He⁺ in a tube of radius 1, m = 1: finding a lower bound with a short, complete proof

An electron moves at distance r from a charge 2 fixed at the origin, and at distance ρ from the z axis. A hard wall confines it to ρ ≤ 1. E is the lowest level with angular momentum 1 about the z axis. In atomic units
  H = −∇²/2 + V, with V = −2/r.
A large variational calculation gives E ≈ 4.65501 (computed). The task is to prove a lower bound without a basis set.

The configurations are 0 ≤ ρ ≤ r with ρ ≤ 1. The lowest state is unique and has no nodes beyond those that its symmetry forces, so it is χ times a function of r and ρ, where χ = x + iy. As ∇²χ = 0, ∇²(χf) = χΔf, where Δf = ∇²f + 2∇χ·∇f/χ. Then
  |∇r|² = 1, |∇ρ|² = 1, ∇r·∇ρ = ρ/r, Δr = 4/r, Δρ = 3/ρ.

The local energy of φ = χ exp(−S) is
  W = Hφ/φ = V + ΔS/2 − |∇S|²/2.
For any state ψ of this form, integration by parts gives ⟨ψ|H − W|ψ⟩ = ∫|∇ψ − ψ∇φ/φ|²/2 ≥ 0, so E ≥ inf W (Barta's inequality). Here S must be finite inside the region. It may have cusps, but no kink across a surface, which would add a delta function to W. To be checked by hand, the proof must be short, so allow at most 20 terms in the numerator of W minus a constant, as one fraction in r and ρ. Limits are for ε → 0⁺. Proved bounds are rounded outwards.

A beam search adds simple terms to S one at a time, within that limit, with constants sized from the variational calculation. At each step it keeps up to three forms of S, judged by their gap to the computed E and the length of the numerator, and in all it tries about 80. The steps below retrace the winning form, and show in hindsight that all but the last fall short of the final bound. Each new term is compared with others that are picked afterwards, from those that do clearly worse, or from the best few of those that are too long for the search.

Start with S = αr + β ln(1 − ρ²), for which
  W = 2(α − 1)/r − α²/2 − 4β/(1 − ρ²) + 2αβρ²/(r(1 − ρ²)) − 2(β² + β)ρ²/(1 − ρ²)².
A search over simple configurations finds a few that bound inf W from above.
  At r = 1 − ε, ρ = 1 − ε (at the wall, perpendicular to the axis), ε²W tends to C₁ = −β²/2 − β/2, which must not be negative.
  At r = ε, ρ = 0 (at the origin, along the axis), εW tends to C₂ = 2α − 2, which must not be negative.
  At r = 1/ε, ρ = 0 (far away, along the axis), W tends to W₁ = −α²/2 − 4β.
So inf W ≤ W₁ + 6C₁ + C₂/2 = −α²/2 − 3β² + α − 7β − 1 = 43/12 − (α − 1)²/2 − (6β + 7)²/12. Whatever the coefficients, that is at most 3.6.

Some candidates for a term γf, with all the coefficients optimized (computed):
  f | terms in the numerator | best γ | inf W
  r³ | 15 | no gain (meaning under about 1% of what is left to gain)
  ρ² | 8 | 0.35 | 3.98
  r² | 12 | no gain
  rρ²/(1 + r²) | 41 | 0.77 | 3.50
  ρ³/(2 + r) | 46 | 0.86 | 3.50
  ln(0.5 + ρ²) | 10 | 0.088 | 3.89
The winning form has f = ρ², for which Δf = 8, so that S = αr + β ln(1 − ρ²) + γρ² and
  W = 2(α − 1)/r + 4γ − α²/2 − 4β/(1 − ρ²) − 2βρ²/(1 − ρ²)² − (2γρ − 2βρ/(1 − ρ²))²/2 − αρ(2γρ − 2βρ/(1 − ρ²))/r.
A search over simple configurations finds a few that bound inf W from above.
  At r = 1 − ε, ρ = 1 − ε (at the wall, perpendicular to the axis), ε²W tends to C₁ = −β²/2 − β/2, which must not be negative.
  At r = 0.6, ρ = 0.6 (perpendicular to the axis), W is W₁ = −α²/2 + 15αβ/8 − 6αγ/5 − 225β²/128 + 9βγ/4 − 18γ²/25 + 10α/3 − 1025β/128 + 4γ − 10/3.
So inf W ≤ W₁ + 3C₁ = −α²/2 + 15αβ/8 − 6αγ/5 − 417β²/128 + 9βγ/4 − 18γ²/25 + 10α/3 − 1217β/128 + 4γ − 10/3, which is concave. Whatever the coefficients, that is at most 4.

Some candidates for a term δf, with all the coefficients optimized (computed):
  f | terms in the numerator | best δ | inf W
  rρ²/(0.3 + r²) | 47 | −0.68 | 4.34
  ρ⁴ | 11 | 0.15 | 4.17
  ln(1 + r) | 16 | −0.36 | 4.05
  ρ²/(1 + ρ) | 18 | −0.43 | 4.09
Another candidate within the limit, ρ²/r, does better at this step. But the winning form has f = ρ⁴, for which Δf = 24ρ², so that S = αr + β ln(1 − ρ²) + γρ² + δρ⁴.
The optimum has α ≈ 1.09, β ≈ −0.989, γ ≈ 0.203 and δ ≈ 0.151. To leave room to round the coefficients, aim for E ≥ 4.1.

Round the coefficients to fractions one at a time, optimizing the rest again. Repeat with larger denominators, and keep the shortest proof found. With S = 16r/15 − ln(1 − ρ²) + ρ²/5 + 2ρ⁴/15,
  ∂S/∂r = 16/15
  ∂S/∂ρ = 2ρ/5 + 8ρ³/15 + 2ρ/(1 − ρ²) = 2ρ(2 + ρ²)(9 − 4ρ²)/(15(1 − ρ²))
  ΔS = 64/(15r) + 8/5 + 16ρ²/5 + 8/(1 − ρ²) + 4ρ²/(1 − ρ²)²
Multiply W − 4.1 by D = 450r(1 − ρ²)², which is positive, one part at a time:
  D(V − 4.1) = −900 − 1845r + 1800ρ² + 3690rρ² − 900ρ⁴ − 1845rρ⁴
  DΔS/2 = 960 + 2160r − 1920ρ² − 900rρ² + 960ρ⁴ − 1080rρ⁴ + 720rρ⁶
  D|∇S|²/2 = 256r(1 − ρ²)² + 64ρ²(1 − ρ²)(2 + ρ²)(9 − 4ρ²) + 4rρ²(2 + ρ²)²(9 − 4ρ²)²
    = 256r + 1152ρ² + 784rρ² − 1088ρ⁴ + 400rρ⁴ − 320ρ⁶ − 572rρ⁶ + 256ρ⁸ − 32rρ⁸ + 64rρ¹⁰
  N = D(W − 4.1) = 60 + 59r − 1272ρ² + 2006rρ² + 1148ρ⁴ − 3325rρ⁴ + 320ρ⁶ + 1292rρ⁶ − 256ρ⁸ + 32rρ⁸ − 64rρ¹⁰
Put r = ρ + v, with 0 ≤ ρ ≤ 1 and v ≥ 0. Then
  N = 60 + 59ρ + 59v − 1272ρ² + 2006ρ³ + 2006ρ²v + 1148ρ⁴ − 3325ρ⁵ − 3325ρ⁴v + 320ρ⁶ + 1292ρ⁷ + 1292ρ⁶v − 256ρ⁸ + 32ρ⁹ + 32ρ⁸v − 64ρ¹¹ − 64ρ¹⁰v
    = N₁ + vN₂
  N₁ = 60 + 59ρ − 1272ρ² + 2006ρ³ + 1148ρ⁴ − 3325ρ⁵ + 320ρ⁶ + 1292ρ⁷ − 256ρ⁸ + 32ρ⁹ − 64ρ¹¹
    = 50ρ(1 − 3ρ + 2ρ²)²(1 − ρ²)(3 + 2ρ) + 20(1 − 4ρ²)²(1 − ρ)²(9 + 4ρ)/3 + ρ³(1 − ρ)³(90 + 766ρ² + 550ρ³ + 227ρ⁴ + 83ρ⁵)/3 + ρ(1 − ρ²)²(1 − ρ³)(7 + 4ρ + 22ρ² + 109ρ³)/3
  N₂ = 59 + 2006ρ² − 3325ρ⁴ + 1292ρ⁶ + 32ρ⁸ − 64ρ¹⁰ = (1 − ρ²)(59 + 805ρ² + 32ρ⁶ + 64ρ⁸) + 1260ρ²(1 − ρ²)²
In the final forms, every term is a product of squares and of factors that are nonnegative in the allowed ranges, so W ≥ 4.1 everywhere, and E ≥ 4.1.